Casimir bounds for Cu₁₆ as a polyhedron of 10 triangles and 9 quadrilaterals

All 16 sites are Cu²⁺ (s = 1/2). H = Σ J Sᵢ·Sⱼ over 33 bonds (model values, cm⁻¹):
J = 10 on the path 1–2–…–16, 1–6, 1–10, 2–14, 2–15, 3–6, 3–14, 4–13, 4–14, 5–12, 6–8, 7–9, 7–10, 8–12, 9–12, 10–15, 11–16, 13–16, 14–16
Bound E₀, the lowest of its 65,536 energies, by splitting H into solvable pieces.

Bounds are rounded outwards (lower ones down, upper ones up). Gaps, the slack and its shares come from the printed numbers.

If H is a sum of pieces, E₀ is at least the sum of their lowest eigenvalues. S(A) sums the spins on the sites A, so S(A)² = Σ s(s+1) + 2Σ Sᵢ·Sⱼ. Two such spins of sizes a and b, coupled to c (written a ⊗ b → c), have S(A)·S(B) = [c(c+1) − a(a+1) − b(b+1)]/2. Images are under the 6 symmetries generated by (1 5)(2 4)(7 8)(10 12)(13 15) and (3 15)(4 16)(5 11)(6 10)(8 9).

Minimizing each bond, E₀ ≥ −33×10×(1/2)×(1/2 + 1) = −247.5. That would need S₁₄·S(2,3,4,13,15,16) = −6×0.75 = −4.5, below its minimum −2.

A star is a site with some of its neighbours. A linear program shares the couplings among stars:
  5 S₁₄·S(2,3,4,13,15,16) ≥ −5×(1/2)×(3 + 1) = −10
  5 S₆·S(1,3,5,7,8) ≥ −5×(1/2)×(5/2 + 1) = −8.75; likewise S₁₀·S(1,7,9,11,15) and S₁₂·S(5,8,9,11,13)
  5 S₂·S(1,3,14,15) ≥ −5×(1/2)×(2 + 1) = −7.5; likewise S₄·S(3,5,13,14) and S₁₆·S(11,13,14,15)
  5 S₃·S(2,4,6,14) ≥ −5×(1/2)×(2 + 1) = −7.5; likewise S₁₃·S(4,12,14,16) and S₁₅·S(2,10,14,16)
  5 S₇·S(6,8,9,10) ≥ −5×(1/2)×(2 + 1) = −7.5; likewise S₈·S(6,7,9,12) and S₉·S(7,8,10,12)
  5 S₁·S(2,6,10) ≥ −5×(1/2)×(3/2 + 1) = −6.25; likewise S₅·S(4,6,12) and S₁₁·S(10,12,16)
Pairs in several pieces get their full J: 2×5 = 10 on 1–2, 1–6, 2–3, 2–14, 3–6, 3–14, 6–7, 7–8 (and pairs equivalent by symmetry). So E₀ ≥ −10 − 3×8.75 − 3×7.5 − 3×7.5 − 3×7.5 − 3×6.25 = −122.5. No weights do better: ⟨Sᵢ·Sⱼ⟩ = −0.25 on 1–2, 3–6, 6–7; −0.5 on 1–6, 7–8; −11/24 on 2–3; −1/3 on 2–14, 3–14 (and images) obeys all such inequalities at this energy. But it makes S(7,8,9)² = 2.25 + 2×(−3×0.5) = −0.75, below its minimum 0.75.

Adding triangles:
  10 S₁·S(2,6,10) ≥ −10×(1/2)×(3/2 + 1) = −12.5; likewise S₅·S(4,6,12) and S₁₁·S(10,12,16)
  2.5 S(2,3,14)² ≥ 2.5×(1/2)×(3/2) = 1.875; likewise S(2,14,15)², S(3,4,14)², S(4,13,14)², S(13,14,16)² and S(14,15,16)²
  5 S₃·S(2,6) ≥ −5×(1/2)×(1 + 1) = −5; likewise S₃·S(4,6), S₁₃·S(4,12), S₁₃·S(12,16), S₁₅·S(2,10) and S₁₅·S(10,16)
  5 S(6,7,8)² ≥ 5×(1/2)×(3/2) = 3.75; likewise S(7,9,10)² and S(8,9,12)²
Pairs in several pieces get their full J: 2×5 = 10 on 2–3, 2–14, 3–6, 3–14 (and pairs equivalent by symmetry). Subtract the squares' s(s+1) terms, 90×0.75 = 67.5. So E₀ ≥ −3×12.5 + 6×1.875 − 6×5 + 3×3.75 − 67.5 = −112.5. Bicliques such as S(1,3)·S(2,6) gain nothing.

Any state's mean energy bounds E₀ from above. A collinear state with 2, 4, 6, 10, 12, 16 down frustrates 3–14, 7–8, 7–9, 8–9, 13–14, 14–15 and gives −27×2.5 + 6×2.5 = −52.5. In a coupled state Sᵢ acts as gᵢS(A) (projection theorem), with g = 1 at first. Joining A to B adds the energy K times the product S(A)·S(B), where K = Σ J gᵢgⱼ over the bonds between them:
  Align S(3,15) to 1: g = 1/2.
  Align S(12,16) to 1: g = 1/2.
  S₈ with S₉, 1/2 ⊗ 1/2 → 0: product (0 − 0.75 − 0.75)/2 = −0.75, K = 10, energy −7.5.
  S(3,15) with S₁₄, 1 ⊗ 1/2 → 1/2: product (0.75 − 2 − 0.75)/2 = −1, K = 2×10×(1/2) = 10, energy −10; g scales by (2 − 1)/0.75 = 4/3 and −1/3.
  S₁₁ with S(12,16), 1/2 ⊗ 1 → 1/2: product (0.75 − 0.75 − 2)/2 = −1, K = 2×10×(1/2) = 10, energy −10; g scales by (0.75 − 1)/0.75 = −1/3 and 4/3.
  S₁ with S(3,14,15), 1/2 ⊗ 1/2 → 1: product (2 − 0.75 − 0.75)/2 = 0.25, K = 0, energy 0; g scales by 1/2 and 1/2.
  S(1,3,14,15) with S₂, 1 ⊗ 1/2 → 1/2: product (0.75 − 2 − 0.75)/2 = −1, K = 10×(1/2) + 2×10×(1/3) + 10×(−1/6) = 10, energy −10; g scales by (2 − 1)/0.75 = 4/3 and −1/3.
  S₄ with S(11,12,16), 1/2 ⊗ 1/2 → 1: product (2 − 0.75 − 0.75)/2 = 0.25, K = 0, energy 0; g scales by 1/2 and 1/2.
  S(1,2,3,14,15) with S₇, 1/2 ⊗ 1/2 → 1: product (2 − 0.75 − 0.75)/2 = 0.25, K = 0, energy 0; g scales by 1/2 and 1/2.
  S(4,11,12,16) with S₁₃, 1 ⊗ 1/2 → 1/2: product (0.75 − 2 − 0.75)/2 = −1, K = 10×(1/2) + 2×10×(1/3) = 35/3, energy −35/3; g scales by (2 − 1)/0.75 = 4/3 and −1/3.
  S(4,11,12,13,16) with S₆, 1/2 ⊗ 1/2 → 1: product (2 − 0.75 − 0.75)/2 = 0.25, K = 0, energy 0; g scales by 1/2 and 1/2.
  S(4,6,11,12,13,16) with S₅, 1 ⊗ 1/2 → 1/2: product (0.75 − 2 − 0.75)/2 = −1, K = 10×(1/3) + 10×(1/2) + 10×(2/9) = 95/9, energy −95/9; g scales by (2 − 1)/0.75 = 4/3 and −1/3.
  S(1,2,3,7,14,15) with S(4,5,6,11,12,13,16), 1 ⊗ 1/2 → 1/2: product (0.75 − 2 − 0.75)/2 = −1, K = 1970/243, energy −1970/243; g scales by (2 − 1)/0.75 = 4/3 and −1/3.
  S(1…7,11…16) with S₁₀, 1/2 ⊗ 1/2 → 0: product (0 − 0.75 − 0.75)/2 = −0.75, K = 10×(4/9) + 10×(2/3) + 10×(4/81) + 10×(8/27) = 1180/81, energy −295/27.
So E₀ ≤ −7.5 − 3×10 − 35/3 − 95/9 − 1970/243 − 295/27 < −78.755, with S = 0.

method | certified E₀ | relative gap to −87.681
33 bonds | ≥ −247.500 | 182%
+ 246 stars | ≥ −122.500 | 40%
+ 10 triangles | ≥ −112.500 | 28%
+ 18 bicliques | ≥ −112.500 | 28%
+ mixtures of S(A)², S(B)², S(A)·S(B) on pairs, ≤ 6 connected sites, stars or bicliques (0.5 s) | ≥ −100.168 | 14%
SDP, ⟨O†O⟩ ≥ 0 for O linear in the spins (30 moments, <0.1 s) | ≥ −167.919 | 92%
SDP, O quadratic (1015 moments, 2 s) | ≥ −90.817 | 3.6%
collinear | ≤ −52.500 | 40%
coupled | ≤ −78.755 | 10%
matrix-product state (70 multiplets kept, S = 0, 2 s) | ≤ −87.681 | 0

Uncertified ⟨Sᵢ·Sⱼ⟩, averaged over images, in the matrix-product state (coupled state in brackets): −0.484 (−0.444) on 1–2, −0.330 (−0.302) on 1–6, −0.321 (−0.277) on 2–3, 0.160 (0.083) on 2–14, −0.324 (−0.235) on 3–6, −0.384 (−0.342) on 3–14, −0.170 (−0.139) on 6–7, −0.249 (−0.250) on 7–8. The last split's slack, −87.681 + 112.5 = 24.819, divides among its pieces by how far their means in that state (from unrounded correlations) exceed their minima:
piece | mean | minimum | share with images
5 S₃·S(2,6) | −3.23 | −5 | 43%
2.5 S(2,3,14)² | 2.9 | 1.875 | 25%
5 S(6,7,8)² | 5.36 | 3.75 | 19%
10 S₁·S(2,6,10) | −11.44 | −12.5 | 13%